Local energies of the XYZ chain in a field

Each site n ∈ ℤ has a spin ½, with Pauli matrices Xₙ, Yₙ, Zₙ, and

H = Σₙ [XₙXₙ₊₁ + 0.75 YₙYₙ₊₁ + 2 ZₙZₙ₊₁ − 0.25 Zₙ].

Bound the ground-state energy per site, e, by Barta's inequality with Jastrow functions.

Bounds are rounded outwards (lower ones down, upper ones and ⟨H⟩ up). Gaps come from the printed bounds.

Turning sites 1, 3, … by π about z leaves no positive off-diagonal element. The ground state is then nonnegative, so for any ψ > 0, e is an average of the local energy Hψ/ψ per site over configurations, and at least its minimum.

For ψ = 1 the local energy is 1.5 on the repeated pattern ↑, 2 on ↓, −3.75 on ↑↓, −2 on ↑↑↓ and −11/6 on ↑↓↓, and a search of all patterns finds nothing lower than −3.75.

For ψ = Πₙ u^((1/2) ZₙZₙ₊₁), lowering Zₙ and lowering Zₙ₊₁ multiplies ψ by u^(−Zₙ₋₁ − Zₙ₊₂); lowering Zₙ and raising Zₙ₊₁, by u^(−Zₙ₋₁ + Zₙ₊₂) (with the values before the move).

pattern | local energy | at u = 3/5
↑ | 1.75 − 0.25u⁻² | 1.0556
↓ | 2.25 − 0.25u⁻² | 1.5556
↑↓ | −2 − 1.75u² | −2.6300
↑↑↓ | −23/12 − (1/12)u² | −1.9467
↑↑↓↓ | −0.875u⁻² − 0.125u² | −2.4756

Each piece of the local energy depends on at most four consecutive spins, so a configuration is a path through overlapping words, and the lowest is a cycle. The table shows a few, including the lowest from a search of them all, the pattern ↑↓, so e ≥ −2.63. In units of 1/900, the pieces that depend on a word's last spin and on none later add up to 950 on ↑↑↑↑, −1800 on ↑↑↑↓, −3600 on ↑↑↓↑, −2350 on ↑↑↓↓, 0 on ↑↓↑↑, −2142 on ↑↓↑↓, −2106 on ↑↓↓↑, 1800 on ↑↓↓↓, 1350 on ↓↑↑↑, −1656 on ↓↑↑↓, −2592 on ↓↑↓↑, 450 on ↓↑↓↓, −2800 on ↓↓↑↑, −3150 on ↓↓↑↓, −2250 on ↓↓↓↑, 1400 on ↓↓↓↓. With V equal to −666 on ↑↑↑, −1233 on ↑↑↓, 0 on ↑↓↑, −747 on ↑↓↓, −522 on ↓↑↑, −225 on ↓↑↓, −1008 on ↓↓↑, −891 on ↓↓↓, adding V(word without its first spin) − V(word without its last) brings each to −2367 or more.

For ψ = Πₙ u^((1/2) ZₙZₙ₊₁) v^((1/2) ZₙZₙ₊₂) w^((1/2) ZₙZₙ₊₃), lowering Zₙ and lowering Zₙ₊₁ multiplies ψ by u^(−Zₙ₋₁ − Zₙ₊₂) v^(−Zₙ₋₂ − Zₙ₋₁ − Zₙ₊₂ − Zₙ₊₃) w^(−Zₙ₋₃ − Zₙ₋₂ − Zₙ₊₃ − Zₙ₊₄); lowering Zₙ and raising Zₙ₊₁, by u^(−Zₙ₋₁ + Zₙ₊₂) v^(−Zₙ₋₂ + Zₙ₋₁ − Zₙ₊₂ + Zₙ₊₃) w^(−Zₙ₋₃ + Zₙ₋₂ − Zₙ₊₃ + Zₙ₊₄).

pattern | local energy | at u = 5/12, v = 5/6, w = 12/13
↑ | 1.75 − 0.25u⁻²v⁻⁴w⁻⁴ | −2.3628
↓ | 2.25 − 0.25u⁻²v⁻⁴w⁻⁴ | −1.8628
↑↓ | −2 − 1.75u²v⁻⁴w⁴ | −2.4574
↑↑↓ | −0.75 − (7/6)v²w⁻⁴ − (1/12)u²w⁻⁴ | −1.8858
↑↑↓↓ | −0.875u⁻²v⁴ − 0.125u²v⁴ | −2.4410
↑↑↓↑↓↓ | −1.25 − (7/24)(u⁻²v⁴w⁻⁴ + u²w⁻⁴) − (1/12)u²v² | −2.4457

With words of eight spins, the search finds no cycle below the pattern ↑↓, so e ≥ −2.4574.

A matrix-product state of bond dimension 32 gives e ≤ −2.365. Each row below optimizes one factor for every product of z components of its type. The factors printed above were simplified, so a row of the same type can do better. A gap is the distance to −2.365 as a fraction of |e| ≈ 2.365.

products | factors | e ≥ | gap | some lowest patterns | ⟨H⟩ in ψ | time
one site | 1 | −3.75 | 59% | ↑↓ | −0.99999 | 0.01 s
pairs, distance ≤ 1 | 2 | −2.600 | 9.9% | ↑↓, ↑↑↓↓ | −2.019 | 0.02 s
pairs, distance ≤ 2 | 3 | −2.594 | 9.7% | ↑↓, ↑↑↓↓, ↑↑↑↓↓↓ | −2.141 | 0.01 s
pairs, distance ≤ 3 | 4 | −2.454 | 3.8% | ↑, ↓, ↑↓ | −2.193 | 0.02 s
pairs, distance ≤ 4 | 5 | −2.450 | 3.6% | ↑↓, ↑↑↓↓, ↑↑↓↑↓↓ | −2.198 | 0.03 s
pairs, distance ≤ 5 | 6 | −2.434 | 2.9% | ↑, ↓, ↑↓ | −2.192 | 0.07 s
pairs, distance ≤ 6 | 7 | −2.431 | 2.8% | ↑, ↓, ↑↓ | not computed | 0.2 s
degree ≤ 4, distance ≤ 4 | 15 | −2.449 | 3.6% | ↑↓, ↑↑↑↓↓↓, ↑↑↓↑↓↓ | −2.260 | 0.2 s
degree ≤ 4, distance ≤ 5 | 26 | −2.405 | 1.7% | ↑↓, ↑↑↓↓, ↑↑↑↑↑↓ | −2.274 | 0.7 s

So local energies and that state give −2.405 ≤ e ≤ −2.365. The lower bound comes from the optimized factors of the row “degree ≤ 4, distance ≤ 5”, by a separate certificate that is not printed. For comparison, locally translation-invariant density matrices on seven spins give e ≥ −2.404 (0.6 s). Altogether, with those density matrices, −2.404 ≤ e ≤ −2.365.